Checking a proposed bound for eight Pauli strings on three qubits

Each site has a spin ½ with Pauli matrices X, Y, Z, and a string is a product of these. A bound on the lowest eigenvalue E₀ is claimed by adding the numbered lines. Is the proof sound, and is the claim true?
  (a) H = X₂ + Y₂ − X₁X₂ − Y₁X₂ + X₁Z₂ + Z₁Z₂ − 2X₂Z₃ + Y₁X₂Z₃
    (1) −X₁X₂ − Y₁X₂ ≥ −√2, as these anticommute
    (2) X₂ + X₁Z₂ + Z₁Z₂ + Y₂ − 2X₂Z₃ ≥ −2√2, as these anticommute
    (3) Y₁X₂Z₃ ≥ −1
    Claim: E₀ ≥ −1 − 3√2
  (b) H = −2X₂ − 2Y₂ + X₁X₂ + Y₁X₂ − X₁Z₂ + 2Z₁Z₂ + 2X₂Z₃ + Y₁X₂Z₃
    (1) −2X₂ ≥ −2
    (2) X₁X₂ + Y₁X₂ ≥ −√2, as these anticommute
    (3) −X₁Z₂ + 2Z₁Z₂ − 2Y₂ + 2X₂Z₃ ≥ −√13, as these anticommute
    (4) Y₁X₂Z₃ ≥ −1
    Claim: E₀ ≥ −3 − √2 − √13
  (c) H = −2X₂ − Y₂ − X₁X₂ + 3Y₁X₂ − 4X₁Z₂ + 4Z₁Z₂ − 3X₂Z₃ + Y₁X₂Z₃
    (1) −2X₂ ≥ −2
    (2) −X₁X₂ + 3Y₁X₂ ≥ −3, as when one string is ±1 the rest have mean 0
    (3) −4X₁Z₂ + 4Z₁Z₂ − Y₂ − 3X₂Z₃ ≥ −√42, as these anticommute
    (4) Y₁X₂Z₃ ≥ −1
    Claim: E₀ ≥ −6 − √42

Proved bounds are rounded outwards (lower ones down, upper ones up). Percentages come from the rounded numbers as printed.

(a) Line by line:
(1) (−X₁X₂ − Y₁X₂)² = 2, so the minimum is −√2.
(2) X₂ and X₂Z₃ commute, and leave the cross term 2(X₂)(−2X₂Z₃) = −4Z₃. The square is 8 − 4Z₃, so the minimum is −2√3, not −2√2.
(3) (Y₁X₂Z₃)² = 1, so the minimum is −1.
The left sides add up to H. With line (2) corrected, the argument proves only E₀ ≥ −√2 − 2√3 − 1 = −1 − √2 − 2√3 ≥ −5.8784, against the claimed −1 − 3√2 ≈ −5.2426.

For an upper bound, take the state (unnormalized, with Z = 1 on ↑):
  (3 − 4i)|↑↑↓⟩ + (−3 + 5i)|↑↓↓⟩ − 7|↓↑↓⟩ + (4 + 2i)|↓↓↓⟩ on sites 1, 2 and 3, with ⟨X₂⟩ = ⟨Y₁X₂Z₃⟩ = −57/64, ⟨Y₂⟩ = −11/64, ⟨X₁X₂⟩ = 25/64, ⟨X₁Z₂⟩ = ⟨Z₁Z₂⟩ = −19/64, ⟨Y₁X₂⟩ = ⟨X₂Z₃⟩ = 57/64
This gives ⟨H⟩ = −57/64 − 11/64 − 25/64 − 57/64 − 19/64 − 19/64 − 2·(57/64) − 57/64 = −359/64 ≤ −5.6093. That is below the claimed bound, so the claim is false.

Hence −5.8784 ≤ E₀ ≤ −5.6093, a gap of 4.8% of the trial energy's depth below the spectrum's mean (at 0). Numerically (uncertified) E₀ ≈ −5.6300, so the lower bound has 92% of the slack.

(b) Line by line:
(1) (−2X₂)² = 4, so the minimum is −2.
(2) (X₁X₂ + Y₁X₂)² = 2, so the minimum is −√2.
(3) (−X₁Z₂ + 2Z₁Z₂ − 2Y₂ + 2X₂Z₃)² = 13, so the minimum is −√13.
(4) (Y₁X₂Z₃)² = 1, so the minimum is −1.
The left sides add up to H. So the proof is sound, and E₀ ≥ −3 − √2 − √13 ≥ −8.0198.

For an upper bound, take the state:
  (3 − i)|↑↑↓⟩ + 6|↑↓↓⟩ + (−5 + i)|↓↑↓⟩ + (−4 − i)|↓↓↓⟩ on sites 1, 2 and 3, with ⟨X₂⟩ = 74/89, ⟨Y₂⟩ = 30/89, ⟨X₁X₂⟩ = −82/89, ⟨X₁Z₂⟩ = 16/89, ⟨Y₁X₂⟩ = −2/89, ⟨Z₁Z₂⟩ = −35/89, ⟨X₂Z₃⟩ = −74/89, ⟨Y₁X₂Z₃⟩ = 2/89
This gives ⟨H⟩ = −2·(74/89) − 2·(30/89) − 82/89 − 2/89 − 16/89 + 2·(−35/89) + 2·(−74/89) + 2/89 = −524/89 ≤ −5.8876.

Hence −8.0198 ≤ E₀ ≤ −5.8876, a gap of 36% of the trial energy's depth below the spectrum's mean (at 0). Numerically E₀ ≈ −5.9114, so the lower bound has 99% of the slack.

(c) Line by line:
(1) (−2X₂)² = 4, so the minimum is −2.
(2) (−X₁X₂ + 3Y₁X₂)² = 10, so the minimum is −√10, not −3. It is reached where no one string is ±1.
(3) (−4X₁Z₂ + 4Z₁Z₂ − Y₂ − 3X₂Z₃)² = 42, so the minimum is −√42.
(4) (Y₁X₂Z₃)² = 1, so the minimum is −1.
The left sides add up to H. With line (2) corrected, the argument proves only E₀ ≥ −2 − √10 − √42 − 1 = −3 − √10 − √42 ≥ −12.6431, against the claimed −6 − √42 ≈ −12.4807.

For an upper bound, take the state:
  (3 + 3i)|↑↑↑⟩ + (1 + 7i)|↑↓↑⟩ + 7|↓↑↑⟩ + (3 − 2i)|↓↓↑⟩ on sites 1, 2 and 3, with ⟨X₂⟩ = ⟨X₂Z₃⟩ = 9/13, ⟨Y₂⟩ = 4/65, ⟨X₁X₂⟩ = 2/13, ⟨X₁Z₂⟩ = 32/65, ⟨Y₁X₂⟩ = ⟨Y₁X₂Z₃⟩ = −64/65, ⟨Z₁Z₂⟩ = −34/65
This gives ⟨H⟩ = −2·(9/13) − 4/65 − 2/13 + 3·(−64/65) − 4·(32/65) + 4·(−34/65) − 3·(9/13) − 64/65 = −759/65 ≤ −11.6769. That does not contradict the claim.

On any set of mutually anticommuting strings P, Σ⟨P⟩² ≤ 1, because the operator Σ⟨P⟩P has the mean Σ⟨P⟩² and squares to that same number. These inequalities can be added with weights. The weighted sets
  3 × {X₂, Y₂, X₁Z₂, Z₁Z₂}
  3 × {Y₂, X₁X₂, Y₁X₂}
  4 × {Y₂, X₁Z₂, Z₁Z₂, X₂Z₃}
  1 × {Y₂, X₁X₂, Y₁X₂Z₃}
add up to 3⟨X₂⟩² + 11⟨Y₂⟩² + 4⟨X₁X₂⟩² + 3⟨Y₁X₂⟩² + 7⟨X₁Z₂⟩² + 7⟨Z₁Z₂⟩² + 4⟨X₂Z₃⟩² + ⟨Y₁X₂Z₃⟩² ≤ 11. By Cauchy–Schwarz, with each squared coupling divided by its coefficient in that sum,
  ⟨H⟩² ≤ 11·(4/3 + 1/11 + 1/4 + 9/3 + 16/7 + 16/7 + 9/4 + 1) = 5773/42,
so E₀ ≥ −11.7241. The claim is true, though its proof was not sound.

Hence −11.7241 ≤ E₀ ≤ −11.6769, a gap of 0.40% of the trial energy's depth below the spectrum's mean (at 0). Numerically E₀ ≈ −11.6936, so the lower bound has 65% of the slack.